Using the spin of an open shell in a 2-RDM bound: 5 electrons in 5 orbitals of the radical [C]#CN=O with its C1–C2 bond stretched to 1.50 Å

The radical C₂NO (SMILES [C]#CN=O, with its heavy atoms numbered from the left), with its C1–C2 bond stretched from 1.29 to 1.50 Å. It lies along z. We keep 5 electrons in 5 atom-centred combinations of ROHF/6-31G orbitals of the doublet, and freeze the other 22. They are 1 = sp(C1→C2), 2 = sp(C2→C1), 3 = s(C1), 4 = px(C1), 5 = py(C1).

H = Σ h_pq E_pq + ½ Σ (pq|rs)(E_pq E_rs − δ_qr E_ps), where E_pq = a_p†a_q + b_p†b_q, and a and b annihilate up and down electrons. Our bounds are for this finite model, defined by these rounded integrals, with h_pq = h_qp, (pq|rs) = (qp|rs) = (rs|pq) and all others zero. All energies are in millihartree.
h11 = −2541, h22 = −2207, h33 = −2497, h44 = −2220, h55 = −2266, h12 = −444, h13 = −187, h23 = −113
(11|11) = 789, (11|22) = 495, (11|33) = 557, (11|44) = 556, (11|55) = 585, (22|22) = 818, (22|33) = 329, (22|44) = 371, (22|55) = 389, (33|33) = 634, (33|44) = 514, (33|55) = 545, (44|44) = 514, (44|55) = 487, (55|55) = 569
(12|12) = 13, (13|13) = 56, (14|14) = 51, (15|15) = 50, (23|23) = 10, (24|24) = 6, (25|25) = 5, (34|34) = 90, (35|35) = 99, (45|45) = 26
(11|12) = 1, (11|13) = 61, (11|23) = 3, (22|12) = 17, (22|13) = 53, (22|23) = −51, (33|12) = −26, (33|13) = −40, (33|23) = 32, (44|12) = −8, (44|13) = 25, (44|23) = 9, (55|12) = −13, (55|13) = 24, (55|23) = 10
(12|13) = 12, (12|23) = −4, (13|23) = −16, (14|24) = 5, (14|34) = 36, (15|25) = −3, (15|35) = 37, (24|34) = 7, (25|35) = 1

How cheaply can we narrow the window on the energy E of the lowest doublet, and how much comes from its spin alone? The variational 2-RDM (two-electron reduced density matrix) lower bound, or bootstrap, is a semidefinite program. Its unknowns are the one- and two-body moments (expectation values), and it minimizes ⟨H⟩ under conditions that the true state meets. The moments that it finds, the minimizer, need not be those of any state. They can be taken real, and averaged over spin rotations and the changes of orbitals' signs that leave H unchanged. For an open shell, averaging over rotations makes the program smaller but the bound weaker. We start with the sum rules ⟨N⟩ = 5, ⟨E_pq N⟩ = 5⟨E_pq⟩ and ⟨S²⟩ = ¾, and with ⟨O†O⟩ ≥ 0 for every O that removes two electrons (the P condition), adds two (Q) or moves one (G). Our plan from the start is to take the state with Sz = S in place of the average over rotations. In the first step we compare that with some cheap conditions, and then we set a target for the gap. At each later step we try further conditions, going on to larger ones, up to a limit, if none gains much. We shortlist them by their results, and from that list keep the cheapest that meets the target, or else the cheapest that gains at least half as much as the best.

For orbital 1, say, α1 = a1†a1, β1 = b1†b1, α1′ = 1 − α1, n1 = E11, m1 = 2 − n1, q1 = n1 − 1, S1 is its spin, and s1 and d1 project on single and double occupation. A configuration lists the number of electrons in each orbital. The upper bound comes from a trial state, here the lowest doublet eigenvector, at −8133.777. Its main configurations, with their weights rounded down, are 11210 54.8%, 02210 28.9%, 20210 13.7%, 11012 1.3%, 02012 0.62%, 20012 0.34%. Numbers are computed in floating point unless they are called proved. Proved bounds are rounded outwards. Unproved energies and gains can be off by 1 in their last digit, as we round them so that they add up. Working uses the printed numbers, an expectation value given without working uses the unrounded moments, and a 0 may be a small number rounded.

Step 1. P, Q and G give −8142.109, which leaves a gap of 8.332. We show a few of the moments, rounded, in units of 10⁻⁴. We mostly pick ones that differ a lot from the trial state's, or that a test below depends on.
moment | meaning | trial state | minimizer
d5 | py(C1) doubly occupied | 229 | 284
S1·S5 | spin correlation of sp(C1→C2) and py(C1) | 0 | 10
S2·S4 | spin correlation of sp(C2→C1) and px(C1) | −182 | −460
S3·S4 | spin correlation of s(C1) and px(C1) | −5 | 22
S4·S5 | spin correlation of px(C1) and py(C1) | 0 | 147
E13 | an electron from s(C1) to sp(C1→C2) | 50 | −3
E53² | a pair from s(C1) to py(C1) | −2974 | −3245
Against the trial state, the minimizer changes the terms of H that move no electrons by −2.70. Among the others, it saves most on moving an electron from s(C1) to sp(C1→C2) (−5.54), then a pair from s(C1) to py(C1) (−2.69).

In this step we search separately for inequalities that involve the total spin, and reserve up to two numbered tests for them, even if other kinds of test promise more. To find the other numbered tests, we scan thousands of simple inequalities and equations at the minimizer, and pick a few that it breaks, favouring short ones with a large estimated gain.

(1) While py(C1) holds one electron, the other orbitals have spin 0 or 1, to make ½ in all. Then S5·S = ½(S² + S5² − (S − S5)²) is ¾ or −¼. So S5·S ≤ ¾ s5.
⟨S5·S⟩ = ⟨¾ s5 + S1·S5 + S2·S5 + S3·S5 + S4·S5⟩ = ¾(24) + 10 + (−9) + (−6) + 147 = 160
⟨¾ s5 − S5·S⟩ = ¾(24) − 160 = −142, which is impossible. The trial state gives 0.

(2) Let T = S3 + S5, the spin of s(C1) and py(C1), and R = S − T. They must couple to spin ½, so T·S = ½(S² + T² − R²) is 0 if T² = 0, and otherwise has these ranges: T² = ¾, −¼ to ¾; T² = 2, −½ to 1. So T² − T·S ≥ 0.
⟨T·R⟩ = ⟨S1·S3 + S2·S3 + S3·S4 + S1·S5 + S2·S5 + S4·S5⟩ = −3 + (−5) + 22 + 10 + (−9) + 147 = 162
With T·S = T² + T·R, ⟨T² − T·S⟩ = ⟨−T·R⟩ = −162, which is impossible. The trial state gives 7.2.

(3) The spin of px(C1) can couple to py(C1) only while that holds one electron, and S4·S5 is −¾ in a singlet and ¼ in a triplet. So S4·S5 ≤ ¼ s5.
⟨¼ s5 − S4·S5⟩ = ¼(24) − 147 = −141, which is impossible. The trial state gives 0.

Erdahl's T1 condition is ⟨O†O + OO†⟩ ≥ 0 for any sum O of products of three annihilators. The three-body terms cancel. T2 is like T1, but for products of a creator followed by two annihilators. T2′ extends T2 by letting each of its two squares add its own single annihilators, on any of the same orbitals, to O. Braces limit O to some orbitals. Three sets in braces give the orbitals for each of O's three factors. We can ask that a few orbitals have a positive reduced density matrix, with only the electron numbers and spins that the other orbitals can complete. Its higher moments are new unknowns, shared with any other condition on those orbitals.
A condition's cost is its number of Lagrange multipliers: one for an equation or inequality, and r(r + 1)/2 for each spin block with r rows, which makes 1000 for P, Q and G. Its least eigenvalue is that of its matrix at the current minimizer, in the moments' units, with a row for each distinct product of operators. Its gain is the rise in the bound when we add it and solve again. A density matrix has a row for each allowed state. Higher moments are chosen to make the least eigenvalue as large as possible, even where kept conditions share them.
Instead of averaging over rotations, we can take the member |ψ⟩ of the multiplet with Sz = S. Its up and down moments are then separate unknowns, the sum rules say that N↑ − 3, N↓ − 2 and S₊ = Σ a_p†b_p annihilate it, and each block has one change in Sz instead of one spin.
To search for good orbitals for a type of condition, we estimate the gains of many choices, solve with up to three of the most promising, and list the best. Other candidates may just take the orbitals of a numbered test. In all we solve with 16 conditions, and list 10.
condition | cost | least eigenvalue | gain
(2) alone | 1 | – | 0.561
(3) alone | 1 | – | 0.308
(1) for every choice of orbitals | 5 | – | 0.511
(2) for every choice of orbitals | 10 | – | 0.561
density matrix of {4,5} | 15 | −71 | 0.308
T1 on {1,2,3} | 37 | −22 | 1.080
T2 on {1,2,3}†{4}{1,3} | 99 | −182 | 2.131
T1 on {1,3}{2,3}{2,3,4} | 101 | −63 | 2.155
T2′ on {1,2}†{4}{1,2} | 115 | −64 | 2.244
P, Q and G for Sz = S | 2795 | – | 5.812
Taking Sz = S gains most in this table, but we put a low cap on the others' cost. Adding all of T1 instead would gain 5.876 at a cost of 875. As planned, we take Sz = S from now on, and the gap falls to 2.520. We set a target of 0.2.

Step 2. The unit is now 10⁻⁵.
moment | meaning | trial state | minimizer
m3q4 | holes in s(C1) times excess electrons in px(C1) | 0 | 158
α1 − β1 | spin density of sp(C1→C2) | 2444 | 3390
α2 − β2 | spin density of sp(C2→C1) | −2275 | −3301
S2·S4 | spin correlation of sp(C2→C1) and px(C1) | −1822 | −2604
E13 | an electron from s(C1) to sp(C1→C2) | 501 | 333

The negative eigenvalues of the whole T1 matrix, over spin orbitals, add up to −4118 in those units, with most weight on products of the orbitals 124 (10%), 125 (7%), 335 (7%) and 122 (6%). Those of T2 add up to −20633, led by 3†12 (5%), 1†35 (4%), 2†35 (4%) and 1†14 (3%).

(4) In a doublet, the spins of px(C1) and py(C1) are correlated equally along every axis, since 3 S4z S5z − S4·S5 has spin 2, which can't couple ½ to ½.
⟨3 S4z S5z − S4·S5⟩ = ⟨½ α4α5 − ½ β4α5 − ½ α4β5 + a4†b5†b4a5 + ½ β4β5⟩ = ½(2497) − ½(324) − ½(2447) + 13 + ½(38) = −105, which is impossible.

(5) X = α4 + β4 − β3′ takes integer values, so X(X − 1) ≥ 0.
⟨½X(X − 1)⟩ = ⟨β3′ − β3′α4 − β3′β4 + α4β4⟩ = 2797 − 2575 − 308 + 36 = −50, which is impossible. The trial state gives 0.

Spin-resolved P, Q and G count only the part of O|ψ⟩ whose spin equals its Sz = M ≥ 0. With O′ = [S₊, O] and O″ = [S₊, O′], its squared norm is ⟨O†O⟩ − ⟨O′†O′⟩/(2M + 2) + ⟨O″†O″⟩/(2(2M + 2)(2M + 3)). The quadrupole sum rules say that all two-body operators of spin 2 have zero expectation in a doublet.
We solve with 8 conditions, and list 7.
condition | cost | least eigenvalue | gain
density matrix of {3,4} | 26 | – | 0.019
quadrupole sum rules | 55 | – | 0.579
T1 on {1,2,3} | 92 | −131 | 0.542
T2 on {4}†{1,2,3}{1,2,3} | 168 | −364 | 0.359
spin-resolved P | 380 | −260 | 0.522
spin-resolved Q | 380 | −282 | 0.429
spin-resolved G | 1600 | −495 | 1.169
We keep spin-resolved G, and the gap falls to 1.351.

Step 3. The unit is now 10⁻⁴.
moment | meaning | trial state | minimizer
m3n5 | holes in s(C1) times electrons in py(C1) | 908 | 977
m3q4 | holes in s(C1) times excess electrons in px(C1) | 0 | 17
q2m3 | excess electrons in sp(C2→C1) times holes in s(C1) | 78 | −10
α4 − β4 | spin density of px(C1) | 9979 | 9968
α5 − β5 | spin density of py(C1) | 0 | 9

The negative eigenvalues of T1 add up to −233, led by 335 (12%), 125 (11%), 122 (8%) and 135 (8%). Those of T2 add up to −1016, led by 3†12 (9%), 1†35 (6%), 2†35 (6%) and 5†35 (5%).

(6) This tests the amplitude for moving two electrons from s(C1) to sp(C1→C2) and sp(C2→C1) with the T1 operators u = a3b3b5, v = b1a3b5, w = a2b3b5 and x = a1b2b5, writing (u,v) for ⟨u†v + vu†⟩.
(u,u) = ⟨α3β3β5 + α3′β3′β5′⟩ = ⟨β5 + α3′β3′ − α3′β5 − β3′β5⟩ = 245 + 244 − 239 − 244 = 6
(v,v) = ⟨β1α3β5 + β1′α3′β5′⟩ = ⟨α3′ − β1α3′ + β1β5 − α3′β5⟩ = 256 − 128 + 121 − 239 = 10
(w,w) = ⟨α2β3β5 + α2′β3′β5′⟩ = ⟨β3′ − α2β3′ + α2β5 − β3′β5⟩ = 263 − 131 + 117 − 244 = 5
(x,x) = ⟨α1β2β5 + α1′β2′β5′⟩ = ⟨1 − α1 − β2 − β5 + α1β2 + α1β5 + β2β5⟩ = 10000 − 4359 − 5893 − 245 + 2967 + 125 + 117 = 2712
(u,v) = ⟨b1†b3α3′ − b1†b3β5⟩ = −5 − 8 = −13
(u,w) = ⟨−a2†a3β3′ + a2†a3β5⟩ = −13 + 8 = −5
(u,x) = ⟨a1†b2†b3a3⟩ = 178
(v,w) = ⟨−a2†b3†b1a3⟩ = −1
(v,x) = ⟨−a1†b2†b1a3⟩ = −14
(w,x) = ⟨a1†b2†b3a2⟩ = 1
For O = 13u + 7v + 5w − x, (O,O) = 169(6) + 49(10) + 25(5) + 2712 + 182(−13) + 130(−5) − 26(178) + 70(−1) − 14(−14) − 10(1) = −3187, which is impossible. The trial state gives 282.

(7) X = α4 + β4 − α3′ takes integer values, so X(X − 1) ≥ 0.
⟨½X(X − 1)⟩ = ⟨α3′ − α3′α4 − α3′β4 + α4β4⟩ = −5, which is impossible. The trial state gives 0.

We solve with 16 conditions, and list 11.
condition | cost | least eigenvalue | gain
(6) alone | 1 | – | 0.086
(7) alone | 1 | – | 0.012
(6) with any coefficients | 10 | −13 | 0.100
T2 on {3}†{2}{1,3} | 48 | −6.9 | 0.066
quadrupole sum rules | 55 | – | 0.021
T1 on {1,2,3} | 92 | −8.3 | 0.255
T2′ on {4,5} | 216 | −4.8 | 0.007
spin-resolved Q | 380 | −0.82 | 0.009
spin-resolved P | 380 | −2.1 | 0.007
T2 on {1,2,3}†{2}{1,2,3} | 504 | −20 | 0.565
T1 on {1,2,3,5} | 620 | −23 | 1.070
The last addition has cut the gain of the quadrupole sum rules from 0.579 to 0.021. We keep T2 on {1,2,3}†{2}{1,2,3}, and the gap falls to 0.786.

Step 4. The unit is now 10⁻⁵.
moment | meaning | trial state | minimizer
q1n5 | excess electrons in sp(C1→C2) times electrons in py(C1) | −582 | 26
q4n5 | excess electrons in px(C1) times electrons in py(C1) | 0 | −211
α1 − β1 | spin density of sp(C1→C2) | 2444 | 2771
α2 − β2 | spin density of sp(C2→C1) | −2275 | −2574
E51E53 | electrons from sp(C1→C2) to py(C1) and from s(C1) to py(C1) | 46 | −390
Against the trial state, the minimizer changes the terms of H that move no electrons by −0.59. Among the others, it saves most on moving two electrons from sp(C1→C2) and s(C1) to py(C1) (−0.32), then an electron from s(C1) to sp(C1→C2) (−0.32), then a pair from s(C1) to py(C1) (−0.16).

The negative eigenvalues of T1 add up to −1734, led by 445 (8%), 135 (8%), 123 (7%) and 122 (7%). Those of T2 add up to −7278, led by 5†35 (6%), 2†35 (6%), 1†35 (5%) and 3†45 (4%).

(8) This tests a diagonal element of T1 on px(C1) and py(C1), with u = a4b4a5.
(u,u) = ⟨α4β4α5 + α4′β4′α5′⟩ = ⟨1 − α4 − β4 − α5 + α4β4 + α4α5 + β4α5⟩ = 100000 − 99821 − 165 − 2473 + 19 + 2314 + 54 = −72, which is impossible. The trial state gives 0.

(9) In a doublet, the spins of sp(C1→C2) and s(C1) are correlated equally along every axis, since S1·S3 − 3 S1z S3z has spin 2, which can't couple ½ to ½.
⟨S1·S3 − 3 S1z S3z⟩ = ⟨½ α1α3′ − ½ β1α3′ − ½ α1β3′ − a1†b3†b1a3 + ½ β1β3′⟩ = ½(1394) − ½(1258) − ½(1399) − 30 + ½(1286) = −18.5, which is impossible.

We solve with 10 conditions, and list 8.
condition | cost | least eigenvalue | gain
(8) alone | 1 | – | 0.036
T1 on {4,5} | 6 | −73 | 0.047
quadrupole sum rules | 55 | – | 0.083
T2 on {1,2,3,5}†{3}{5} | 176 | −40 | 0.004
T2′ on {3,4} | 216 | −47 | 0.008
spin-resolved P | 380 | −22 | 0.013
spin-resolved Q | 380 | −17 | 0.006
T1 on {1,2,3,5} | 620 | −188 | 0.566
The last addition has raised the gain of the quadrupole sum rules from 0.021 to 0.083. We keep T1 on {1,2,3,5}, and the gap falls to 0.220.

Step 5.
moment | meaning | trial state | minimizer
s4 | px(C1) singly occupied | 100000 | 99868
α1 − β1 | spin density of sp(C1→C2) | 2444 | 2579
α4 − β4 | spin density of px(C1) | 99790 | 99623
S1·S4 | spin correlation of sp(C1→C2) and px(C1) | 1714 | 1810
E13 | an electron from s(C1) to sp(C1→C2) | 501 | 504

The negative eigenvalues of T1 add up to −405, led by 124 (17%), 123 (7%), 114 (7%) and 334 (7%). Those of T2 add up to −1743, led by 2†12 (5%), 1†12 (5%), 1†14 (4%) and 1†24 (4%).

(10) In a doublet, the spins of sp(C1→C2) and sp(C2→C1) are correlated equally along every axis, since 3 S1z S2z − S1·S2 has spin 2, which can't couple ½ to ½.
⟨3 S1z S2z − S1·S2⟩ = ⟨½ α1α2 − ½ β1α2 − ½ α1β2 + a1†b2†b1a2 + ½ β1β2⟩ = ½(230) − ½(27022) − ½(29473) + 28075 + ½(108) = −3.5, which is impossible.

We solve with 9 conditions, and list 6.
condition | cost | least eigenvalue | gain
quadrupole sum rules | 55 | – | 0.078
T2′ on {1,2} | 216 | 8.5 | 0.000
spin-resolved Q | 380 | −10 | 0.008
spin-resolved P | 380 | −22 | 0.014
T1 on {1,2,3,4} | 620 | −40 | 0.065
T2 on {1,3}†{1,2,3}{1,2,3} | 642 | −21 | 0.037
We keep the quadrupole sum rules, and the gap falls to 0.142.

That meets the target. All three spin-resolved conditions and the quadrupole sum rules, in place of our additions, would leave 1.312. Leaving out each addition in turn would lose 0.101, 0.079, 0.561 and 0.078. For comparison, P, Q and G for Sz = S would leave 0.196 with all of T1 at a cost of 2660, or 0.001 with all of T2′ at a cost of 36960.

For the conditions that we kept, the Lagrange multipliers write H as a constant plus terms with nonnegative expectation values (a sum-of-squares certificate, too long to print). Rounding them and the trial state, checking in exact arithmetic and rounding the result outwards proves −8133.919 ≤ E ≤ −8133.777.
Evaluating the certificate in the trial state shows where the remaining gap is, rounded so as to add up: 0.014 in P, 0.027 in Q, 0.012 in G, 0.038 in spin-resolved G, 0.030 in T2 on {1,2,3}†{2}{1,2,3} and 0.021 in T1 on {1,2,3,5}. The other condition has under 0.001.